Certified bond orders and charges of 1,4-naphthoquinone in the Pariser–Parr–Pople model

The molecule is C₁₀H₆O₂, with the SMILES O=C1C=CC(=O)c2ccccc21. Its 12 heavy atoms, numbered in that order, have one π orbital each, and the 13 bonds are 1–2–3–4–5–6, 7–8–9–10–11–12, 2–12, 5–7 and 7–12. The Hamiltonian is H = −t Σ hᵢⱼ + Σ εᵢnᵢ + U Σ nᵢ↑nᵢ↓ + Σ Vᵢⱼ(nᵢ − 1)(nⱼ − 1), where hᵢⱼ = Σσ (c†ᵢσ cⱼσ + h.c.) hops along a bond. Here t = 2.4 eV and U = 11.26 eV. The site energy εᵢ is −4 eV on oxygens 1 and 6, and 0 elsewhere. The geometry is idealized as flat, with bonds of 1.4 Å, regular rings and radial bonds from the rings. The last sum has each pair of atoms once. At r Å apart, Vᵢⱼ is Ohno's form U/√(1 + (Ur/14.4)²) rounded to 0.01 eV, which at the shortest distances gives 7.59 eV at 1.40 Å, 5.25 eV at 2.425 Å and 4.68 eV at 2.80 Å.

Consider the lowest state of this finite lattice model with 12 π electrons and total spin S = Sᶻ = 0, or the equal mixture if there are several. We bound its expectation values of 12 local operators X, such as h₃₄, n₁, n₂↑n₂↓ and S₃·S₄. A bond's order is ⟨hᵢⱼ⟩/2.

Bounds are rounded outwards (lower ones down, upper ones up, after a tiny safety margin that can shift even round values). Ratios and percentages come from the printed numbers.

The Hückel levels are −6.247, −5.482, −4.592, −3.174, −2.603, −2.400, −0.745, 1.786, 2.400, 3.427, 3.983 and 5.646 eV, so 12 free electrons close a shell below a gap of 1.655 eV. Atom by atom, the frontier orbitals are (0, 0, 0.41, 0.41, 0, 0, −0.41, 0, 0.41, 0.41, 0, −0.41) at −2.400 eV and (0.31, −0.42, −0.32, 0.32, 0.42, −0.31, 0.12, −0.26, −0.20, 0.20, 0.26, −0.12) at −0.745 eV. A Lanczos vector of spin 0 over 853,776 determinants shows that the lowest singlet has ⟨H⟩ ≤ −36.8709 eV, against −35.2794 eV for the best determinant found, a correlation energy of 1.5915 eV. So that singlet's ⟨X⟩ lies between the least and greatest values over all moments that obey its ceiling on ⟨H⟩, make ⟨A†B⟩ a positive semidefinite matrix, and have ⟨A†Z⟩ = 0 for Z = Σnᵢ − 12 and the total Sᶻ and S⁺. They are also invariant under spin rotations and the symmetry (1↔6, 2↔5, 3↔4, 7↔12, 8↔11, 9↔10). A and B run over 1, cᵢσ, nᵢ, nᵢ↑nᵢ↓, cᵢ↑cᵢ↓ and the spins Sᵢ and the families below, together with adjoints, spin-rotated images and i ↔ j.

level | added | moments | ⟨H⟩ ≥ | room under the ceiling | room/correlation energy | seconds for all X
1 | nᵢ↓cᵢ↑ on the 12 atoms | 360 | −42.0383 | 5.1674 | 325% | 5.5
2 | c†ᵢσ cⱼσ′ and cᵢσ cⱼσ′ on the 13 bonds | 851 | −38.6410 | 1.7701 | 111% | 33
3 | Sᶻᵢcⱼ↑ + S⁻ᵢcⱼ↓ on the 13 bonds; nᵢcⱼ↑ on the 13 bonds | 1870 | −37.7573 | 0.8864 | 56% | 240
4 | stationarity conditions, ⟨[H, A†B]⟩ = 0, true of any eigenstate, for A and B of the form cᵢ↑ or nᵢ↓cᵢ↑ | 1991 | −37.7570 | 0.8861 | 56% | 260

Each end of each interval on ⟨X⟩ has its own verified certificate.

X | free electrons | level 1 | level 2 | level 3 | level 4 | symmetry-averaged trial state
h₁₂ | 1.187 | [−0.11, 2.00] | [0.70, 1.85] | [0.949, 1.776] | [0.975, 1.686] | 1.519
h₂₃ | 0.819 | [−0.48, 1.92] | [0.13, 1.54] | [0.288, 1.337] | [0.304, 1.336] | 0.719
h₂,₁₂ | 0.841 | [−0.51, 1.80] | [0.13, 1.42] | [0.274, 1.216] | [0.293, 1.210] | 0.682
h₃₄ | 1.634 | [−0.96, 2.01] | [0.43, 1.99] | [0.794, 1.930] | [0.795, 1.920] | 1.624
h₇₈ | 1.252 | [−0.35, 1.99] | [0.41, 1.77] | [0.639, 1.644] | [0.640, 1.639] | 1.233
h₃₄ − h₂,₁₂ | 0.793 | [−1.91, 2.27] | [−0.47, 1.61] | [−0.057, 1.447] | [−0.053, 1.421] | 0.942
n₁ | 1.696 | [0.67, 1.99] | [0.95, 1.81] | [1.080, 1.694] | [1.183, 1.571] | 1.389
n₂ | 0.624 | [0.17, 1.51] | [0.37, 1.23] | [0.467, 1.071] | [0.623, 0.930] | 0.720
n₁↑n₁↓ | 0.719 | [−0.01, 0.99] | [0.05, 0.81] | [0.154, 0.705] | [0.201, 0.618] | 0.429
n₂↑n₂↓ | 0.097 | [−0.01, 0.61] | [0.00, 0.39] | [0.018, 0.280] | [0.038, 0.230] | 0.099
S₂·S₁₂ | −0.066 | [−0.65, 0.65] | [−0.40, 0.18] | [−0.255, 0.062] | [−0.254, 0.061] | −0.057
S₃·S₄ | −0.250 | [−0.75, 0.75] | [−0.67, 0.11] | [−0.593, −0.044] | [−0.588, −0.044] | −0.383

Level 3 proves that atom 1 has a negative π charge. Level 4 proves that atom 2 has a positive π charge. No level proves that bond 3–4 has a higher order than 2–12 or that the interaction lowers ⟨S₃·S₄⟩, as in the trial state. Subtracting level 4's intervals of h₃₄ and h₂,₁₂ would give [−0.415, 1.627], 1.39 times as wide as bounding the difference itself. Stationarity narrows the intervals by 1% for h₇₈ up to 49% for n₂.

A worse trial state raises the ceiling. At level 3 the interval for h₂,₁₂ then grows like this:

ceiling raised by | room | interval | width/√room
0 | 0.8864 | [0.274, 1.216] | 1.0
0.9 | 1.7864 | [0.052, 1.393] | 1.0
3 | 3.8864 | [−0.332, 1.650] | 1.0
10 | 10.8864 | [−1.088, 1.986] | 0.93

From the first row to the third, the width goes as the room to the power 0.50, near the ½ expected if the least energy at fixed ⟨X⟩ is quadratic in ⟨X⟩.